Casimir bounds for a Heisenberg magnet on an infinite decorated chain of four sites per cell

Site i has spin sᵢ and spin vector Sᵢ (ħ = 1). H is the sum of h over all shifts of the site numbers by multiples of 4. Enclose the ground-state energy per cell, e₀, for
  (a) h = S₁·S₄ + S₁·S₅ + S₂·S₄ + 2S₂·S₅ + S₃·S₄ + 2S₃·S₅, with spin 1 on site 1; 2 on sites 2 and 3; 3/2 on site 4
  (b) h = 5S₁·S₄ + 2S₁·S₅ + 5S₂·S₄ + 5S₂·S₅ + 5S₃·S₄ + 5S₃·S₅, with all spins 1
  (c) h = 4S₁·S₄ + 2S₁·S₅ + S₂·S₄ + S₂·S₅ + S₃·S₄ + S₃·S₅, with all spins 3/2
  (d) h = S₁·S₄ + S₁·S₅ + S₂·S₄ + 2S₂·S₅ + S₃·S₄ + 2S₃·S₅, with all spins 1/2

(a) Giving each term its own lowest eigenvalue, e₀ ≥ −51/2. Larger blocks can do better, and the addition of angular momenta solves some of them. Translates of a term count as the same term.

If the spins of two groups of sites add up to p ≥ q, the scalar product of their spin vectors is at least −q(p + 1). Allowing stars (a site with some of its neighbours), write h as the sum of the left sides in
  S₅·(S₂ + S₃) ≥ −1·5 = −5
  (1/2)S₅·(S₂ + S₃ + S₈) ≥ −(1/2)·1·(13/2) = −13/4
  (1/2)S₅·(S₁ + S₂ + S₃ + S₈ + S₉) ≥ −(1/2)·1·(17/2) = −17/4
  S₄·(S₂ + S₃) ≥ −(3/2)·5 = −15/2
The shared terms add up: 1 + 1/2 + 1/2 = 2 for S₂·S₅, S₃·S₅; 1/2 + 1/2 = 1 for S₁·S₄; (1/2)·2 = 1 for S₁·S₅. So e₀ ≥ −20. Allowing bipartite blocks (two groups with every bond between them) gains nothing.

For an upper bound, take the state, repeated every eight sites, with
  S₂ + S₃ (spin 4) and S₄ + S₅ (spin 5/2) coupled to spin 3/2 down, with scalar product −25/2 and ⟨S₂ᶻ⟩ = ⟨S₃ᶻ⟩ = −3/2, ⟨S₄ᶻ⟩ = 9/10, ⟨S₅ᶻ⟩ = 3/5
  S₆ + S₇ (spin 4) and S₈ + S₉ (spin 5/2) coupled to spin 3/2 up, with scalar product −25/2 and ⟨S₆ᶻ⟩ = ⟨S₇ᶻ⟩ = 3/2, ⟨S₈ᶻ⟩ = −9/10, ⟨S₉ᶻ⟩ = −3/5
In a group of sites at its largest spin p, Sᵢ acts as sᵢ/p times the group's spin, and an inner bond gives sᵢsⱼ. The moments follow from a rule: if spins p and q are coupled to total spin S with Sᶻ = S, the first has the mean z component [S(S+1) + p(p+1) − q(q+1)]/(2S + 2). A bond between separate factors of the state gives ⟨Sᵢᶻ⟩⟨Sⱼᶻ⟩. Two cells give e₀ ≤ [(−3/5)·(9/10) + (−3/5)·(3/5) − 15/4 + 2·(−5/2) − 15/4 + 2·(−5/2) + (3/5)·(−9/10) + (3/5)·(−3/5) − 15/4 + 2·(−5/2) − 15/4 + 2·(−5/2)]/2 = −92/5 = −18.4.

Hence −20 ≤ e₀ ≤ −18.4, a gap of 8.7% of the trial energy's depth below the spectrum's mean (at 0).

(b) Term by term, e₀ ≥ −54.

Allowing stars, write h as the sum of the left sides in
  4S₅·(S₂ + S₃ + S₈) ≥ −4·1·4 = −16
  S₅·(S₁ + S₂ + S₃ + S₈ + S₉) ≥ −1·6 = −6
  5S₄·(S₂ + S₃) ≥ −5·1·3 = −15
Here 4 + 1 = 5 for S₂·S₅, S₃·S₅, S₁·S₄; 1·2 = 2 for S₁·S₅. So e₀ ≥ −37. Allowing bipartite blocks gains nothing.

For an upper bound, take the state, repeated every four sites, with
  S₄ + S₅ (spin 2) and S₂ + S₃ (spin 2) coupled to spin 0, with scalar product −6
This gives ⟨h⟩ = 5·(−3/2) + 5·(−3/2) + 5·(−3/2) + 5·(−3/2) = −30.

Hence −37 ≤ e₀ ≤ −30, a gap of 23% of the trial energy's depth below the spectrum's mean (at 0).

(c) Term by term, e₀ ≥ −75/2.

Allowing stars, write h as the sum of the left sides in
  2S₁·S₄ ≥ −2·(3/2)·(5/2) = −15/2
  S₅·(S₁ + S₂ + S₃ + S₈ + S₉) ≥ −(3/2)·(17/2) = −51/4
  S₄·(S₁ + S₂ + S₃) ≥ −(3/2)·(11/2) = −33/4
Here 2 + 1 + 1 = 4 for S₁·S₄; 1·2 = 2 for S₁·S₅. So e₀ ≥ −57/2 = −28.5. Allowing bipartite blocks gains nothing.

For an upper bound, take the state, repeated every eight sites, with
  S₁ + S₂ + S₃ (spin 9/2) and S₄ coupled to spin 3 down, with scalar product −33/4 and ⟨S₁ᶻ⟩ = ⟨S₂ᶻ⟩ = ⟨S₃ᶻ⟩ = −11/8, ⟨S₄ᶻ⟩ = 9/8
  S₅ + S₆ + S₇ (spin 9/2) and S₈ coupled to spin 3 up, with scalar product −33/4 and ⟨S₅ᶻ⟩ = ⟨S₆ᶻ⟩ = ⟨S₇ᶻ⟩ = 11/8, ⟨S₈ᶻ⟩ = −9/8
Two cells give e₀ ≤ [4·(−11/4) + 2·(−11/8)·(11/8) − 11/4 + (−11/8)·(11/8) − 11/4 + (−11/8)·(11/8) + 4·(−11/4) + 2·(11/8)·(−11/8) − 11/4 + (11/8)·(−11/8) − 11/4 + (11/8)·(−11/8)]/2 = −385/16 = −24.0625.

Hence −28.5 ≤ e₀ ≤ −24.0625, a gap of 18% of the trial energy's depth below the spectrum's mean (at 0).

(d) Term by term, e₀ ≥ −6.

Allowing stars, write h as the sum of the left sides in
  (1/2)S₅·(S₂ + S₃ + S₈) ≥ −(1/2)·(1/2)·(5/2) = −5/8
  (1/2)S₅·(S₁ + S₂ + S₃ + S₈ + S₉) ≥ −(1/2)·(1/2)·(7/2) = −7/8
  S₂·(S₄ + S₅) ≥ −(1/2)·2 = −1
  S₃·(S₄ + S₅) ≥ −1
Here 1/2 + 1/2 + 1 = 2 for S₂·S₅, S₃·S₅; 1/2 + 1/2 = 1 for S₁·S₄; (1/2)·2 = 1 for S₁·S₅. So e₀ ≥ −7/2 = −3.5. Allowing bipartite blocks gains nothing.

For an upper bound, take the state, repeated every four sites, with
  S₂ + S₃ (spin 1) and S₄ + S₅ (spin 1) coupled to spin 0, with scalar product −2
This gives ⟨h⟩ = −1/2 + 2·(−1/2) − 1/2 + 2·(−1/2) = −3.

Hence −3.5 ≤ e₀ ≤ −3, a gap of 17% of the trial energy's depth below the spectrum's mean (at 0). A ring of 12 sites gives −3.124 (uncertified).